Frustrating spins 1 on a polyhedron of 10 triangles and 2 quadrilaterals

All 9 sites have spin s = 1. H = Σ J Sᵢ·Sⱼ over 19 bonds:
J = 3 on 1–5, 2–9, 5–6, 8–9
J = 1 on 3–4, 3–5, 3–9, 4–7, 5–7, 7–9
J = x on 1–2, 1–3, 2–3, 4–5, 4–9, 5–9, 6–7, 6–8, 7–8
As x rises from 0, bound the first point x* at which the ground state's total spin changes.

Bounds are rounded outwards (lower ones down, upper ones up), and the intercepts and slopes of the states' lines are rounded up. Percentages come from the printed bounds.

Write H = A + xB. For x ≤ 0, Lieb–Mattis applies to the sublattices {1,2,3,6,7,8} and {4,5,9}, of spins 6×1 = 6 and 3×1 = 3, so S = 3. Let E be the lowest energy with S = 3, and F that of the other 9 sectors. Certified diagonalization (0.6 s) gives, at x = 0:
S | multiplets | energy ≥ | slope ⟨B⟩ ≤
0 | 232 | −20.638 | −2.768
1 | 603 | −21.998 | −0.561
2 | 750 | −22.853 | 2.809
3 | 672 | −23.657 | 7.011
4 | 468 | −21.787 | 5.833
5 | 258 | −19.046 | 4.680
6 | 111 | −11.445 | 6.308
The 3 sectors left out have energy ≥ −3.259.

Split B into solvable pieces, with S(…) summing spins:
  0.5 S(1,2,3)² ≥ 0; likewise S(6,7,8)²
  0.5 S(4,5,9)² ≥ 0
Subtract the squares' s(s+1) terms, 4.5×2 = 9. So B ≥ −9. By Weyl, F ≥ −22.853 − 9x while E's state at x = 0 gives E ≤ −23.656 + 7.011x, so x* ≥ 0.803/16.011 ≥ 0.0501.

E and F are concave, so they lie above their chords and below their states' lines ⟨A⟩ + x⟨B⟩. The spin holds while one of E's lines is under F's chords, and has changed once one of F's lines is under E's chords. A coarse scan first finds the spin changed at x = 0.5, so start there.
x = 0.5: E ≥ −20.828 with line −22.569 + 3.485x, and F ≥ −22.731 (S = 1) with line −21.562 − 2.337x.
  −23.656 + 7.011x minus F's chord is −0.803 at 0 and 2.5805 at 0.5, so x* ≥ 0.5×0.803/3.3835 ≥ 0.11.
  −21.562 − 2.337x minus E's chord is 2.095 at 0 and −1.9025 at 0.5, so x* ≤ 0.5×2.095/3.9975 ≤ 0.27.
x = 0.2: E ≥ −22.332 with line −23.564 + 6.164x, and F ≥ −22.378 (S = 2) with line −22.758 + 1.905x.
  −23.564 + 6.164x minus F's chord is −0.711 at 0 and 0.0468 at 0.2, so x* ≥ 0.2×0.711/0.7578 ≥ 0.1876.
  −22.758 + 1.905x minus E's chord is 0.899 at 0 and −0.045 at 0.2, so x* ≤ 0.2×0.899/0.944 ≤ 0.1905.
x = 0.189: E ≥ −22.3995 with line −23.5757 + 6.2236x, and F ≥ −22.3987 (S = 2) with line −22.7692 + 1.9609x.
  [0, 0.189] is safe: at worst, at 0.189, −22.3994 < −22.3987.
  −23.5757 + 6.2236x minus F's chord is −0.0007396 at 0.189 and 0.04702 at 0.2, so x* ≥ 0.189 + 0.011×0.0007396/0.0477596 ≥ 0.1891.
  −22.7692 + 1.9609x minus E's chord is 0.0009101 at 0.189 and −0.04502 at 0.2, so x* ≤ 0.189 + 0.011×0.0009101/0.0459301 ≤ 0.1893.

So 0.1891 ≤ x* ≤ 0.1893. The width is 0.11% of the lower end, and Weyl's bound reached 26% of that end. To first order in x, S = 2 would cross at (−22.853 + 23.657)/(7.011 − 2.809) ≈ 0.191. Classical spins start to cant near 0.192. Further diagonalization finds a ground state with S = 2 at x = 0.19; S = 1 at x = 0.5; S = 0 at x = 1, 1.5, 2, 3, 5 and 10.